An electron and a repulsive charge in a hard sphere with a trigonal field

In atomic units and without spin, H = ½p² + 1/r + 0.8(x³ − 3xy²) in the continuum ball r < 2, with ψ = 0 at its wall. Enclose E, the lowest level with L_z ≡ 0 mod 3, odd parity in y and even parity in z. Levels are counted within that sector.

Bounds are rounded outwards (lower ones and floors down, upper ones up). Gaps come from the printed numbers.

Split off U = 0.8(x³ − 3xy²), which is at least −6.4 in the ball. The rest separates, and local energies bound its first levels:
level | orbital (m) | at least | with U = −6.4
1 | 4f (3) | 6.858 | 0.458
2 | 6h (3) | 11.634 | 5.234
3 | 7i (6) | 14.488 | 8.088
4 | 5f (3) | 14.490 | 8.090
5 | 8k (3) | 17.644 | 11.244
6 | 9l (6) | 21.096 | 14.696

Try f = r³(2 − r)Y(3, 3), where Y(ℓ, m) are normalized spherical harmonics with Condon–Shortley signs, taken real and going as sin mφ.
  (x³ − 3xy²)Y(3, 3) = r³[−(4√2145/429)Y(6, 6)], and ⟨r³⟩ = 330/91.
With ⟨½p²⟩ = 55/8 and ⟨1/r⟩ = 11/16, E ≤ 6.875 + 0.6875 ≤ 7.563, and the variance is 24.71. Temple's bound E ≥ ⟨H⟩ − variance/(ρ − ⟨H⟩) needs a floor ρ under level 2 but above ⟨H⟩, and 5.234 is too low.

To raise it, replace U by sU − 6.4(1 − s), so that every level rises with s. A floor ρ for one level then stays valid at larger s. There, each negative root of (H − ρ)v = μ(H − ρ)²v in a basis gives a floor ρ + 1/μ for one of the levels below (Lehmann). With 123 polynomials, and each s chosen beforehand from their Ritz values:
s | floor used | new floors, from level 1 | seconds, given the matrices
0.5 | 14.696 for level 6 | 3.618, 8.401, 10.937, 11.628, 14.404 | 0.006
0.85 | 14.404 for level 5 | 5.782, 10.580, 12.929, 14.092 | 0.005
1 | 14.092 for level 4 | 6.696, 11.504, 13.784 | 0.005
With ρ = 11.504 as the floor for level 2, the single function f gives E ≥ 7.5625 − 24.71/3.942 ≥ 1.2.

Lehmann's lower bound is Temple's for the best mixture. Here it and Ritz's upper bound use polynomials in r, x, y and z that vanish at the wall, and Δ ≈ 4.81 is the distance to level 2.
degree | functions | Lehmann from 11.504 | Ritz | gap/Δ | seconds, given the matrices
4 | 1 | 1.2 | 7.6 | 1.3 | 0.003
5 | 2 | 6.56 | 6.87 | 0.064 | 0.003
6 | 4 | 6.56 | 6.87 | 0.064 | 0.003
7 | 7 | 6.62 | 6.75 | 0.027 | 0.003
8 | 11 | 6.687 | 6.700 | 0.0027 | 0.003
10 | 23 | 6.6937 | 6.6978 | 8.5e-4 | 0.004
12 | 41 | 6.696804 | 6.696887 | 1.7e-5 | 0.004
14 | 67 | 6.6968666 | 6.6968729 | 1.3e-6 | 0.006
17 | 123 | 6.696872555 | 6.696872588 | 6.9e-9 | 0.01
The first floor, 5.234, is below E itself.

The best function has ⟨x³ − 3xy²⟩ ≈ −0.408 (f has 0), and its largest weights are 0.9790 on Y(3, 3), 0.0207 on Y(6, 6), 1.5e-4 on Y(5, 3), 1.4e-4 on Y(9, 9) and 2.0e-6 on Y(7, 3) (uncertified).

Scaling the applied field:
factor | steps in s | level 2's floor before | after | lower | upper
0.1 | 1 | 10.994 | 11.632 | 6.85675 | 6.85676
0.3 | 1 | 9.714 | 11.622 | 6.84395 | 6.84396
0.7 | 3 | 7.154 | 11.570 | 6.77964 | 6.77965
1 | 3 | 5.234 | 11.504 | 6.69687 | 6.69688
1.3 | 4 | 3.314 | 11.413 | 6.58355 | 6.58356